Ising model on the stuffed kagome lattice, with J₁, J₁′, W and h

The infinite stuffed kagome lattice consists of the integer points (x, y), of type A where x and y are both even and B elsewhere, with metric R² = x² + xy + y². Each site has a spin σ = ±1, and H = Σ J σᵢσⱼ + Σ W σᵢσⱼσₖ − Σ h σᵢ, counting each pair once, with couplings labelled by symmetry class. W acts on every image of the equilateral triangle (0,0), (1,0), (0,1) (3/2 per site).

class | R² | example | pairs per site
1 | 1 | (0,0) to (1,0), A–B | 3/2
1′ | 1 | (1,0) to (0,1), B–B | 3/2

Bound the ground-state energy per site, E₀, for (J₁, J₁′, W, h) = (3, 2, 1, 1), (−5, 4, −1, 1) and (4, 3, −1, 2).

With spatial averages M = ⟨σ⟩, C = ⟨σᵢσⱼ⟩ and T = ⟨σᵢσⱼσₖ⟩, the energy per site is E = (3/2)J₁C₁ + (3/2)J₁′C₁′ + (3/2)WT − (1/4)hM_A − (3/4)hM_B. An inequality that holds in every state of a small cluster can be averaged over all the cluster's symmetry images. That makes it a linear constraint on these moments in any configuration, periodic or not. Below, a, b, c, … are the values on a cluster's sites, in order, and brackets give the classes of their pairs. Each step adds a constraint that the last optimum violates, and minimizes E again. The steps were picked from a wider search, with the final certificate known.

For (3, 2, 1, 1), E = −(1/4)M_A − (3/4)M_B + (9/2)C₁ + 3C₁′ + (3/2)T. Term by term, E ≥ −10 at the moments (M_A, M_B, C₁, C₁′, T) = (1, 1, −1, −1, −1).
On the pair a (1,0), b (0,1) [types BB; in class 1′], L₁ = ⟨(1−a)(1−b)⟩ = 1 − 2M_B + C₁′ ≥ 0. It was −2 at the last optimum; now linear programming gives E ≥ −37/4 at (1, 0, −1, −1, −1).
On (0,0), (1,0) [types AB; in class 1], L₂ = ⟨(1−a)(1−b)⟩ = 1 − M_A − M_B + C₁ ≥ 0. It was −1; now E ≥ −9 at (0, 0, −1, −1, −1).
On the equilateral triangle a (0,0), b (1,0), c (0,1) [types ABB; ab, ac in class 1; bc in 1′], ⟨(a+b+c)²⟩ = 3 + 4C₁ + 2C₁′ ≥ 1, as the sum is odd, so L₃ = 1 + 2C₁ + C₁′ ≥ 0. It was −2; now E ≥ −19/4 at (1, 0, 0, −1, −1).
On (1,0), (0,1), (1,1) [types BBB; all pairs in class 1′], (a+b+c)² ≥ 1 gives L₄ = 1 + 3C₁′ ≥ 0. It was −2; now E ≥ −13/3 at (1/3, 1/3, −1/3, −1/3, −1).
The certificate is E + 13/3 = (1/4)L₁ + (1/4)L₂ + (17/8)L₃ + (5/24)L₄ + (3/2)(1 + T), in which no term is negative. From above, a search of periodic cells suggests σ = −1 only where x − y ≡ 0 mod 3 (12-site √3×√3 cell). Per cell 12 of 18 and 12 of 18 pairs are antiparallel, which matches the optimum, so E₀ = −13/3.
Relative to the ordering energy (a uniformly random configuration’s energy minus this one’s), 13/3, the gap went 131%, 113%, 108%, 9.6%, 0, and dropping one constraint reopens it to 7.7% (L₁), 3.8% (L₂), 65% (L₃) or 9.6% (L₄). For general couplings the multipliers are h/4 on L₁, h/4 on L₂, (6J₁ − h)/8 on L₃, (12J₁′ − 6J₁ − h)/24 on L₄ and 3W/2 on (1 + T). Varying h alone, the proof holds for 0 ≤ h ≤ 6. Above 6 the structure is beaten by σ = −1 on type A and σ = +1 on type B, with moments (−1, 1, −1, 1, −1).

For (−5, 4, −1, 1), E = −(1/4)M_A − (3/4)M_B − (15/2)C₁ + 6C₁′ − (3/2)T. With L₁ to L₄, E ≥ −23/2 at (1, 1/3, 1, −1/3, 1).
On the sites of L₂, L₅ = ⟨(1−a)(1+b)⟩ = 1 − M_A + M_B − C₁ ≥ 0. It was −2/3; now E ≥ −34/3 at (1/3, 1/3, 1, −1/3, 1).
On the sites of L₃, (b+c−a)² ≥ 1 gives L₆ = 1 − 2C₁ + C₁′ ≥ 0. It was −4/3; now E ≥ −13/2 at (1, 1/3, 1/3, −1/3, 1).
On (0,0), (1,0), (0,1) [types ABB; ab, ac in 1; bc in 1′; abc in T], L₇ = ⟨(1−a)(1−b)(1−c)⟩ = 1 − M_A − 2M_B + 2C₁ + C₁′ − T ≥ 0. It was −4/3; now E ≥ −37/6 at (−1/3, 1/3, 1/3, −1/3, 1).
The certificate is E + 37/6 = (1/8)L₁ + (13/24)L₄ + 4L₆ + (1/4)L₇ + (5/4)(1 − T). Take σ = −1 only at (0,0), (0,1), (3,1), (0,2), (1,2), with periods (2,2), (−2,4) (12-site √3×√3 cell). Per cell 6 of 18 and 12 of 18 pairs are antiparallel, which matches the optimum, so E₀ = −37/6.
Relative to the ordering energy, 37/6, the gap went 86%, 84%, 5.4%, 0, and dropping one constraint reopens it to 1.4% (L₁), 18% (L₄), 84% (L₆) or 5.4% (L₇). The simpler choice of σ = −1 only at (1,1), with periods (2,0), (0,2) (4-site cell) has moments (1, 1/3, 1/3, −1/3, −1/3), so the certificate's nonzero term is 1 − T = 4/3, and it lies (5/4)·(4/3) = 5/3 above the lower bound.

For (4, 3, −1, 2), E = −(1/2)M_A − (3/2)M_B + 6C₁ + (9/2)C₁′ − (3/2)T. With L₁ to L₇, E ≥ −9/2 at (−1, 0, −1/3, −1/3, 1).
On the sites of L₂, L₈ = ⟨(1+a)(1+b)⟩ = 1 + M_A + M_B + C₁ ≥ 0. It was −1/3; now E ≥ −13/3 at (−1/3, −1/3, −1/3, −1/3, 1).
The certificate is E + 13/3 = (7/4)L₃ + (7/12)L₄ + L₇ + (1/2)L₈ + (1/2)(1 − T). Take σ = +1 only where x − y ≡ 0 mod 3 (12-site √3×√3 cell). Per cell 12 of 18 and 12 of 18 pairs are antiparallel, which matches the optimum, so E₀ = −13/3.
Relative to the ordering energy, 13/3, the gap went 3.8%, 0, and dropping one constraint reopens it to 38% (L₃), 27% (L₄), 31% (L₇) or 3.8% (L₈). For general couplings the multipliers are (6J₁ − 5h)/8 on L₃, (12J₁′ + h − 6J₁)/24 on L₄, h/2 on L₇, h/4 on L₈ and (−3W − h)/2 on (1 − T). Varying h alone, the proof holds for 0 ≤ h ≤ 3. Above 3 the structure is beaten by σ = −1 only where y ≡ 0 mod 2 (4-site cell), with moments (−1, 1/3, −1/3, −1/3, 1/3).

The searches whose results were kept took 0.3 s.